Hydrogen in a hard sphere with a trigonal field

In atomic units and without spin, H = ½p² − 1/r + 30(x³ − 3xy²) in the continuum ball r < 1, with ψ = 0 at its wall. Enclose E, the lowest level with L_z ≡ 0 mod 3, even parity in y and odd parity in z. Levels are counted within that sector.

Bounds are rounded outwards (lower ones and floors down, upper ones up). Gaps come from the printed numbers.

Split off U = 30(x³ − 3xy²), which is at least −30 in the ball. The rest separates, and local energies bound its first levels:
level | orbital (m) | at least | with U = −30
1 | 2p (0) | 8.22 | −21.78
2 | 4f (0) | 22.89 | −7.11
3 | 3p (0) | 27.47 | −2.53
4 | 5g (3) | 32.03 | 2.03
5 | 6h (0) | 42.37 | 12.37
6 | 5f (0) | 52.39 | 22.39
7 | 7i (3) | 53.91 | 23.91
8 | 4p (0) | 56.75 | 26.75
9 | 8k (0) | 66.62 | 36.62

Try f = r(1 − r)Y(1, 0), where Y(ℓ, m) are normalized spherical harmonics with Condon–Shortley signs, taken real and going as cos mφ.
  (x³ − 3xy²)Y(1, 0) = r³[−(2√210/105)Y(4, 3)], and ⟨r³⟩ = 7/24.
With ⟨½p²⟩ = 21/2 and ⟨1/r⟩ = 7/4, E ≤ 10.5 − 1.75 ≤ 8.75, and the variance is 40.33. Temple's bound E ≥ ⟨H⟩ − variance/(ρ − ⟨H⟩) needs a floor ρ under level 2 but above ⟨H⟩, and −7.11 is too low.

To raise it, replace U by sU − 30(1 − s), so that every level rises with s. A floor ρ for one level then stays valid at larger s. There, each negative root of (H − ρ)v = μ(H − ρ)²v in a basis gives a floor ρ + 1/μ for one of the levels below (Lehmann). With 123 polynomials, and each s chosen beforehand from their Ritz values:
s | floor used | new floors, from level 1 | seconds, given the matrices
0.3 | 36.62 for level 9 | −12.80, 1.73, 6.37, 11.18, 21.25, 31.24, 33.02, 35.71 | 0.007
0.35 | 35.71 for level 8 | −11.31, 3.17, 7.84, 12.73, 22.71, 32.69, 34.56 | 0.006
0.4 | 34.56 for level 7 | −9.82, 4.60, 9.30, 14.28, 24.16, 34.13 | 0.006
0.7 | 34.13 for level 6 | −0.91, 13.01, 18.05, 23.71, 32.74 | 0.006
0.95 | 32.74 for level 5 | 6.48, 19.78, 25.33, 31.61 | 0.006
1 | 31.61 for level 4 | 7.95, 21.11, 26.79 | 0.005
With ρ = 21.11 as the floor for level 2, the single function f gives E ≥ 8.750 − 40.33/12.36 ≥ 5.4. Three orthogonal functions, each normalized, do better:
function | row of H | row of H² | coefficient
r(1 − r)Y(1, 0) | 8.750, 3.292, −2.897 | 116.892, 238.800, −150.635 | 30
r(1 − r)(r − 5/8)Y(1, 0) | 3.292, 30.450, −2.885 | 238.800, 1476.240, −267.470 | −6
r⁴(1 − r)Y(4, 3) | −2.897, −2.885, 37.700 | −150.635, −267.470, 2378.897 | 1
That mixture has ⟨H⟩ ≈ 7684.58/937 ≈ 8.201, ⟨H²⟩ ≈ 68929.877/937 ≈ 73.564 and variance 6.31, so 7.71 ≤ E ≤ 8.21.

Lehmann's lower bound is Temple's for the best mixture. Here it and Ritz's upper bound use polynomials in r, x, y and z that vanish at the wall, and Δ ≈ 13.2 is the distance to level 2.
degree | functions | Lehmann from 21.11 | Ritz | gap/Δ | seconds, given the matrices
2 | 1 | 5.4 | 8.8 | 0.26 | 0.004
3 | 2 | 7.68 | 8.27 | 0.045 | 0.004
4 | 4 | 7.75 | 8.23 | 0.036 | 0.004
5 | 7 | 7.920 | 8.012 | 0.0070 | 0.004
6 | 11 | 7.948 | 7.963 | 0.0011 | 0.004
8 | 23 | 7.9563 | 7.9583 | 1.5e-4 | 0.004
10 | 41 | 7.95701 | 7.95716 | 1.1e-5 | 0.005
12 | 67 | 7.9571135 | 7.9571221 | 6.5e-7 | 0.007
The first floor, −7.11, is below E itself.

The best function has ⟨x³ − 3xy²⟩ ≈ −0.0191 (f has 0), and its largest weights are 0.98723 on Y(1, 0), 0.01176 on Y(4, 3), 8.8e-4 on Y(3, 0), 7.3e-5 on Y(7, 6) and 5.1e-5 on Y(5, 0) (uncertified).

Scaling the applied field:
factor | steps in s | level 2's floor before | after | lower | upper
0.1 | 1 | 19.89 | 22.87 | 8.2206 | 8.2207
0.3 | 2 | 13.89 | 21.86 | 8.2008 | 8.2009
0.7 | 3 | 1.89 | 22.01 | 8.0978 | 8.0979
1 | 6 | −7.11 | 21.11 | 7.9571 | 7.9572
1.3 | 6 | −16.11 | 19.95 | 7.7476 | 7.7477